Contact forces on a line: energy bounds for AABBC with masses 1 : 4 : 6

Particles on a continuous line, at zero total momentum, have H = Σpᵢ²/2mᵢ − Σgᵢⱼ δ(xᵢ − xⱼ), with ħ = 1, masses m_A = 1, m_B = 4 and m_C = 6, and couplings g_AA = 0, g_AB = 2, g_AC = −1, g_BB = 0 and g_BC = 4. Like particles are bosons. Bound the bottom E of the spectrum of AABBC, and test its stability.

Bounds given as decimals are rounded outwards (lower ones down, upper ones up), and decimal values of ε down. Percentages come from the printed numbers.

Pairs. If the kinetic energy is shared out as Σaᵢⱼpᵢⱼ², with pᵢⱼ conjugate to xᵢ − xⱼ, each attractive pair contributes at least −g²/4a. With μ the reduced mass, the naive a = 1/(8μ) drops the pairs' overall motion, and Hall and Post's a = (mᵢ + mⱼ)/(2μΣm) does not. Their optimized version also mixes spectators' momenta into each pᵢⱼ (particles are numbered alphabetically). Percentages are gaps to the best upper bound, relative to its size.
The attractive pairs AB and BC get a = (5/32, 5/96) and E ≥ 4 × (−32/5) + 2 × (−384/5) = −896/5 (284%), or a = (25/128, 25/192) and E ≥ 4 × (−128/25) + 2 × (−768/25) = −2048/25 (76%). With p₁₃ = (p₁ − p₃)/2 − (741/1778)p₂ − (737/1778)p₄ − (773/1778)p₅ and p₃₅ = (p₃ − p₅)/2 − (19/194)(p₁ + p₂) − (55/194)p₄, the shares can be a = (0.29663, 0.19627), rounded down, and E ≥ −54.25 (16%).

Orderings. Cut space into the orderings of the particles, and split each contact's g into shares y and y′ for the two orderings that meet there. In one ordering, give the particles numbers u that step up by y from left to right. Completing the squares |∂ᵢΨ + 2mᵢuᵢΨ|², with Σmu shifted to 0, absorbs those shares and leaves the energy ε = −2[Σmu² − (Σmu)²/Σm], so E ≥ min ε. One choice is y = g/2. Another is Barta's, 2mᵢuᵢ = −∂ᵢ ln ψ for ψ = exp(−Σκᵢⱼ|xᵢ − xⱼ|) with κ = μg, and then ε is ψ's local energy. Mirror images are counted together.
Here κ = 0 (AA), 8/5 (AB), −6/7 (AC), 0 (BB) and 48/5 (BC).
ordering | ε for y = g/2 | 2mu from ψ | its ε
AABBC | −79/2 | −82/35, −82/35, −32/5, −32/5, 612/35 | −41.21
AABCB | −191/2 | −82/35, −82/35, −32/5, −12/7, 64/5 | −31.34
AACBB | −231/8 | −82/35, −82/35, −732/35, 64/5, 64/5 | −82.90
ABABC | −100 | −82/35, −48/5, 6/7, −32/5, 612/35 | −45.24
ABACB | −287/8 | −82/35, −48/5, 6/7, −12/7, 64/5 | −35.36
ABBAC | −47/8 | −82/35, −48/5, −48/5, 142/35, 612/35 | −59.50
ABBCA | −1119/32 | −82/35, −48/5, −48/5, 96/5, 82/35 | −59.25
ABCAB | −1319/32 | −82/35, −48/5, 0, −6/7, 64/5 | −35.12
ABCBA | −100 | −82/35, −48/5, 0, 48/5, 82/35 | −28.53
ACABB | −3 | −82/35, −96/5, −142/35, 64/5, 64/5 | −82.66
ACBAB | −2687/32 | −82/35, −96/5, 48/5, −6/7, 64/5 | −65.84
BAABC | −167/2 | −64/5, 6/7, 6/7, −32/5, 612/35 | −51.82
BAACB | −231/8 | −64/5, 6/7, 6/7, −12/7, 64/5 | −41.94
BABAC | −287/8 | −64/5, 6/7, −48/5, 142/35, 612/35 | −66.08
BACAB | −5 | −64/5, 6/7, 0, −6/7, 64/5 | −41.70
BBAAC | −31/8 | −64/5, −64/5, 142/35, 142/35, 612/35 | −82.90
Halving is limited by ABABC, where u = (0, 1, 2, 3, 5) and E ≥ −2[194 − 48²/16] = −100 (114%). Barta's choice is limited by AACBB, and gives E ≥ −82.90 (78%).

Best shares. Maximizing min ε, with y + y′ ≥ g at each contact, is a convex problem, whose solution is rounded here. The last column compares its multipliers with the orderings' probabilities in the best one-term trial state, each rounded so that they add up to 1.
ordering | y | ε | probability
AABBC | 0, 0.5, 0, 2.4 | −47.68 | 0.106 / 0.114
AABCB | 0, 0.11, 1.49, 1.6 | −47.53 | 0.140 / 0.158
AACBB | 0, −0.33, 2.51, 0 | −47.47 | 0.117 / 0.089
ABABC | 0.28, 1.5, −0.93, 2.16 | −47.29 | 0.044 / 0.045
ABACB | 0.05, 1.89, −0.48, 1.84 | −47.65 | 0.054 / 0.062
ABBAC | 0.43, 0, 2.93, −0.64 | −47.51 | 0.029 / 0.028
ABBCA | 0.36, 0, 2.46, −0.36 | −47.67 | 0.206 / 0.192
ABCAB | −0.2, 1.78, −0.52, 2.01 | −47.32 | 0.058 / 0.062
ABCBA | −0.01, 1.54, 1.54, −0.01 | −47.31 | 0.128 / 0.155
ACABB | −0.27, −0.67, 3.03, 0 | −47.47 | 0.029 / 0.022
ACBAB | −0.31, 2.22, −1.03, 1.64 | −47.67 | 0.049 / 0.038
BAABC | 1.72, 0, −0.73, 2.03 | −47.72 | 0.010 / 0.009
BAACB | 1.95, 0, −0.51, 1.97 | −47.45 | 0.013 / 0.012
BABAC | 1.57, −0.95, 2.73, −0.69 | −47.15 | 0.007 / 0.005
BACAB | 2.2, −0.49, −0.49, 2.2 | −47.75 | 0.006 / 0.006
BBAAC | 0, 2.95, 0, −0.73 | −47.78 | 0.004 / 0.003
So E ≥ −47.78, and with six decimals in y, E ≥ −47.53 (1.9%, 0.1 s).

Upper bounds. The state exp(−Σ c × gap between neighbours) is continuous if each rate c depends only on the two groups that the gap separates, and an ordering then has weight Π1/c, as does its mirror image.
Barta's ψ has c = 82/35 (A|ABBC), 64/5 (B|AABC), 612/35 (C|AABB), 164/35 (AA|BBC), 418/35 (AB|ABC), 754/35 (AC|ABB), 128/5 (BB|AAC) and 388/35 (BC|AAB), and the weighted mean of its unrounded ε gives E ≤ −45.49. Rates (2.6, 13, 18, 5.1, 13, 21, 23, 13) give −46.29, and a sum of six such terms gives −46.63 (8.7 s).

Result. The same method bounds the fragments, whose energies are the break-up thresholds. For the whole cluster, −47.53 ≤ E ≤ −46.63. The thresholds obey E(ABBC) ≥ −43.79, E(BBC) + E(AA) ≥ −40.08, E(AAB) + E(BC) ≥ −22.44 and E(ABC) + E(AB) ≥ −21.44, and the rest are no lower than the last, so AABBC is stable by at least 2.8.